The occupation of π₇ in phthalic anhydride from density matrices under an energy cap

Phthalic anhydride, C₈H₄O₃, has the SMILES O=C1OC(=O)c2ccccc12, whose order numbers its heavy atoms. It is held planar, with these (y, z) in Å and their images under y → −y: O1 (−2.25, 2.37), C2 (−1.15, 1.90), O3 (0, 2.70), C6 (0.70, 0.49), C7 (1.43, −0.69), C8 (0.70, −1.89). Hydrogens lie on the outer bisectors, with C–H = 1.09 Å. Ĥ is the Coulomb Hamiltonian of 8 of its 12 valence π electrons (68 electrons in all are frozen) in 8 orbitals: π₃² π₄² π₅² π₆² of Hartree–Fock (RHF) in 6-31G, and the lowest 4 of the 5 virtual π combinations closest to the STO-3G space. Its rounded integrals define a finite-basis problem, not the continuum one. Energies are in mEh, with totals counted from E(RHF) = −529.652 Eh. The Fock levels are π₃ −556 (16% each on C11 and C6), π₄ −487 (36% on O3), π₅ −394 (25% each on C8 and C9), π₆ −390 (31% each on C10 and C7), π₇ 85, π₈ 147 (28% each on C10 and C7), π₉ 250 (22% each on C8 and C9) and π₁₀ 279 (23% each on C2 and C4). Percentages are uncertified weights of orbitals on atoms and, below, of vectors in excitations i → a of the RHF determinant (only the largest are listed).

ψ is the lowest of 900 ¹A₁ states (in C₂v), and A is the occupation of π₇, the number of electrons in that orbital. Operators are projected on these states. Enclose ⟨A⟩ in ψ by semidefinite programs over the 583 elements of the one- and two-electron density matrices, given the electron number N, the spin S and an upper bound U on the energy. Bounds are rounded outwards. Widths are taken from the printed bounds; other table entries, intermediate steps and diagnostics use unrounded values.

The one-electron matrix of A has the rounded eigenvalues 0 (×7), 1. Filling the unrounded ones from either end with 4 pairs gives A₋ = 0 ≤ A ≤ A₊ = 2. Every state has ⟨O†O⟩ ≥ 0 for O ~ aa (D), a†a† (Q) and a†a (G), and ⟨O†O + OO†⟩ ≥ 0 for aaa (T1) and a†aa (T2). For O ~ a†a that keep its spin and spatial symmetry, the eigenstate ψ also obeys 13 Brillouin equations ⟨[Ĥ, O]⟩ = 0 (B) and, being the lowest, stability, ⟨[O†, [Ĥ, O]]⟩ ≥ 0 (St). So ⟨A⟩ lies between the extremes of A over all density matrices that pass these tests and have ⟨Ĥ⟩ ≤ U; no gap is needed. With U = −53.75, from full CI, verified dual solutions give these intervals, whose widths are in units of 0.0458, the distance from RHF's 0 to the uncertified true 0.0458:
conditions | largest block | seconds | energy ≥ | ⟨A⟩ | width
D and occupations ≤ 2 | 21 | 0.27 | −1699 | [A₋, A₊] | 44
DQ | 21 | 0.43 | −394 | [A₋, 1.71] | 37
DQG | 34 | 0.92 | −69 | [0.00, 0.21] | 4.6
DQG + B | 34 | 0.94 | −69 | [0.00, 0.21] | 4.6
DQG + T1 + T2 | 260 | 32 | −54.29 | [0.033, 0.065] | 0.70
DQG + T1 + T2 + B | 260 | 30 | −54.29 | [0.033, 0.064] | 0.68

B removes under 3% of the DQG width. It cannot raise the energy bound, since the relaxed set is closed under orbital rotations. T1 and T2 take the distance from that bound to U from 15.25 to 0.54, for which a square-root law predicts a width of 0.21×√(0.54/15.25) ≈ 0.040; it is 0.032. Keeping occupations between 0 and 2, DQG + B gives [0.00, 0.31] without D, [0.00, 0.27] without Q and [A₋, 1.70] without G.

On states of this N and S, with the squares O†O sorted by O's spin, the DQG certificates read, with rounded multipliers, A − 0.00 ⪰ 0.000844(U − Ĥ) + squares, whose mean in ψ includes 33% from triplet G, 33% from singlet G and 17% from singlet D; and 0.21 − A ⪰ 0.00646(U − Ĥ) + squares, whose mean in ψ includes 34% from singlet G, 24% from singlet Q and 22% from singlet D. DQG's extreme one-electron density matrices (uncertified) differ most in:
element | of A | at the minimum | in ψ | at the maximum
π₇ | 1 | 0.006 | 0.046 | 0.210
π₅ | 0 | 1.975 | 1.945 | 1.832
π₆ | 0 | 1.952 | 1.943 | 1.887
π₄ | 0 | 1.986 | 1.980 | 1.945
The minimum has |⟨[Ĥ, O]⟩| = 11 for the rotation of π₇ into π₉, and a violated doublet T2 condition, led by a†(π₉) a(π₁₀) a(π₅). The maximum has |⟨[Ĥ, O]⟩| = 11 for the rotation of π₇ into π₉, and a violated doublet T2 condition, led by a†(π₃) a(π₇) a(π₅).

Looser caps give these intervals, beside the extremes over genuine states under the same cap:
cap U | all ¹A₁ states (uncertified) | DQG | DQG + B | DQG + B + St
none | – | [A₋, A₊] | [A₋, A₊] | [A₋, A₊]
0 (RHF) | [0.00, 0.36] | [A₋, 0.49] | [A₋, 0.49] | [A₋, 0.49]
−50.9 (CISD) | [0.018, 0.089] | [0.00, 0.23] | [0.00, 0.23] | [0.00, 0.23]
−53.75 (full CI) | [0.0436, 0.0481] | [0.00, 0.21] | [0.00, 0.21] | [0.00, 0.21]